A Delsarte–Yudin test of the tensor product of simplices with 7 and 8 vertices as a ground state of 1/(r² + 2) on S⁴¹

N = 56 classical particles lie on the unit sphere in ℝ⁴², and r is the chord between two. The energy E sums 1/(r² + 2) over all 1540 pairs, and E₀ is its minimum. The candidate is the tensor products of unit vectors to the vertices of regular simplices of 7 and 8 points.

Bounds are rounded outwards (lower ones down, upper ones up). Unlike other decimals, differences from a bound (also as percentages) use its printed value.

Inner products multiply. Changing a factor contributes −1/6 and −1/7 respectively, in 6 and 7 ways.

With t = x·y = 1 − r²/2, a pair has f(t) = 1/(4 − 2t). The zonal polynomials of S⁴¹ are P₁ = t, P₂ = (42t² − 1)/41, P₃ = (44t³ − 3t)/41, P₄ = (2024t⁴ − 264t² + 3)/1763, P₅ = (2208t⁵ − 460t³ + 15t)/1763, … Decimals are calculated from unrounded values, and then rounded.
t | partners n | f | P₂ | P₃ | P₄ | P₅
−1/6 | 6 | 3/13 | 1/246 | 8/1107 | −449/285606 | −53/142803
−1/7 | 7 | 7/30 | −1/287 | 103/14063 | −3709/4232963 | −0.00052928
1/42 | 42 | 21/83 | −1/42 | −16/9261 | 629/388962 | 271/1361367
So E/N = ½ Σ n f = 441671/64740. The candidate's structure factors S_k = 1 + Σ n P_k are S₁ = 0, S₂ = 0, S₃ = 880/861, S₄ = 1.0524, S₅ = 1.0024, so it's a 2-design. Any configuration's S_k are sums of squares, and for h = Σ c_k P_k,
2E/N = 56c₀ − h(1) + Σ n (f − h) + Σ_(k≥1) c_k S_k.
A bound needs h ≤ f and c₁, c₂, … ≥ 0.

Interpolating f at its own −1/6, −1/6, −1/7, −1/7, 1/42, 1/42 gives Newton coefficients 3/13, 18/169, 42/845, 98/4225, 4116/350675, 0.005939389, and h = 0.2515129 + 0.1271731 P₁ + 0.06295675 P₂ + 0.03024955 P₃ + 0.01330326 P₄ + 0.004742365 P₅. It proves E₀/N ≥ 6.79739, and misses the candidate by (c₃S₃ + c₄S₄ + c₅S₅)/2 ≈ 0.0248.

In an ideal 2-design, the 55 partners would have Σt = −1, Σt² = 1/3. Radau quadrature puts them at −1 and the root of 81t + 1, with weights 0.33, 54.68. The divided differences of f at −1, −1/81, −1/81 are
order 0: 1/6, 81/326, 81/326
order 1: 27/326, 6561/53138
order 2: 2187/53138
Newton's products expand as
t + 1 = 1 + P₁
(t + 1)(t + 1/81) = 41/1134 + (82/81) P₁ + (41/42) P₂
So h = 0.2509768 + (6615/53138) P₁ + (29889/743932) P₂. The slack f − h = (2187/53138)(t + 1)(t + 1/81)²/(2 − t) is nonnegative on [−1, 1). Hence E₀/N ≥ (56c₀ − h(1))/2 ≈ (56 × 0.2509768 − 66259/159414)/2, and
6.81952 ≤ E₀/N ≤ 6.82223.

These bounds differ by 0.00271, which is 2.9% of the 0.0944 saved over random positions. Of the slack, 41.9% comes from t = −1/6, 36.4% from t = −1/7 and 21.7% from t = 1/42. The candidate is not a ground state: numerical descent reaches a verified E/N ≤ 6.82143, which is below the candidate's E/N by 0.000797, or 29% of the gap. So 6.81952 ≤ E₀/N ≤ 6.82143.

Lower degrees give 6.8130 (degree 1, contacts at −0.018).